The one-dimensional soft-Coulomb model of H₅²⁺

Three electrons on a continuous line repel by w(r) = 1/√(r² + 2.25), in atomic units. Fixed nuclei of charges 1, 1, 1, 1 and 1 at x = −5, −3.5, 0.5, 3.5 and 5 attract each with v(x) = −1/√((x + 5)² + 2.25) − 1/√((x + 3.5)² + 2.25) − 1/√((x − 0.5)² + 2.25) − 1/√((x − 3.5)² + 2.25) − 1/√((x − 5)² + 2.25). E is the lowest doublet. Nuclear repulsion is not included.

Bounds, including those on v and orbital energies, are rounded outwards (lower ones down, upper ones up). Gaps come from the printed numbers.

Cutting the line at ±13 with Neumann conditions can only lower E, and v ≥ −0.422 outside. With one, two or three electrons out there, their repulsion dropped and the rest bounded as below, the energy is at least −2.851 − 0.422 = −3.273, −1.549 − 2 × 0.422 = −2.393 or −3 × 0.422 = −1.266. So a lower bound for |x| < 13 holds on the whole line, up to −3.273.

At the nuclei, v(−5) = −2/3 − 1/√4.5 − 1/√32.5 − 1/√74.5 − 1/√102.25 = −1.528, v(−3.5) = −1/√4.5 − 2/3 − 1/√18.25 − 1/√51.25 − 1/√74.5 = −1.628, v(0.5) = −1/√32.5 − 1/√18.25 − 2/3 − 1/√11.25 − 1/√22.5 = −1.585, v(3.5) = −1/√74.5 − 1/√51.25 − 1/√11.25 − 2/3 − 1/√4.5 = −1.692 and v(5) = −1/√102.25 − 1/√74.5 − 1/√22.5 − 1/√4.5 − 2/3 = −1.564. Inside the cuts, orbitals 1 to 4 have energies of at least −1.549, −1.463, −1.334, −1.125. Dropping w gives E ≥ −2 × 1.549 − 1.463 = −4.561.

A preliminary trial state gives E ≤ −3.8. Bazley's inequality w ≥ P[P(w + c)⁻¹P]⁻¹P − c holds for any projection P and shift c > 0. If P keeps the orbital products with energy under the cutoff −3.8 + 3c, all others stay at or above −3.8, and a finite matrix gives the bound. Projected singly, the pairs in the orbitals (1,1,2), even or odd under exchange, would trade means for harmonic means:
pair | number | ⟨w⟩ | 1/⟨1/(w + 0.05)⟩ − 0.05
(1,1) even | 1 | 0.435 | 0.370
(1,2) odd | 1.5 | 0.227 − 0.046 ≈ 0.181 | 0.164
(1,2) even | 0.5 | 0.227 + 0.046 ≈ 0.273 | 0.207
First order is about −4.561 + 0.435 + 1.5 × 0.181 + 0.5 × 0.273 ≈ −3.718. The cutoff −3.65 keeps 34 doublets and gives −3.808. The best trial state's main configurations in the first eight orbitals have these uncertified weights.
orbitals | energy | in that matrix's lowest state | in the best trial state
(1,1,2) | −2 × 1.549 − 1.463 = −4.561 | 0.7950 | 0.7865
(1,1,3) | −2 × 1.549 − 1.334 = −4.432 | 0.0808 | 0.0804
(2,3,3) | −1.463 − 2 × 1.334 = −4.131 | 0.0328 | 0.0353
(1,1,4) | −2 × 1.549 − 1.125 = −4.223 | 0.0262 | 0.0264
(1,2,3) | −1.549 − 1.463 − 1.334 = −4.346 | 0.0157 | 0.0153
(1,2,4) | −1.549 − 1.463 − 1.125 = −4.137 | 0.0127 | 0.0132
(2,2,3) | −2 × 1.463 − 1.334 = −4.260 | 0.0124 | 0.0132
all others | – | 0.0244 | 0.0297

Rayleigh–Ritz with walls at ±13 gives upper bounds, and gaps are relative to w's effect, 0.755.
c | cutoff | Neumann states | lower | upper | gap | time
0.05 | −3.65 | 34 | −3.8075 | −3.8038 | 0.49% | 30 ms
0.2 | −3.2 | 99 | −3.80622 | −3.80549 | 0.097% | 40 ms
0.5 | −2.3 | 352 | −3.80583 | −3.80568 | 0.020% | 90 ms
1 | −0.8 | 1204 | −3.805741 | −3.805720 | 0.0028% | 0.75 s
So −3.805741 ≤ E ≤ −3.805720. Removing electrons in turn (the least spin is lowest, by Lieb–Mattis) leaves H₅³⁺ in [−2.85006, −2.85005], costing 0.955660 to 0.955691, then H₅⁴⁺ in [−1.54876, −1.54875], costing 1.30129 to 1.30131.

Moving the five nuclei gives:
spacings | nuclear repulsion | that plus E
0.5, 3, 2, 0.5 | 3.2727 | [−1.23996, −1.23980]
1, 3.5, 2.5, 1 | 2.7524 | [−1.37429, −1.37419]
1.5, 4, 3, 1.5 | 2.3315573 | [−1.474184, −1.474162]
2, 4.5, 3.5, 2 | 2.0021 | [−1.53350, −1.53341]
3, 5.5, 4.5, 3 | 1.5431 | [−1.56529, −1.56523]
The total falls at each step outwards.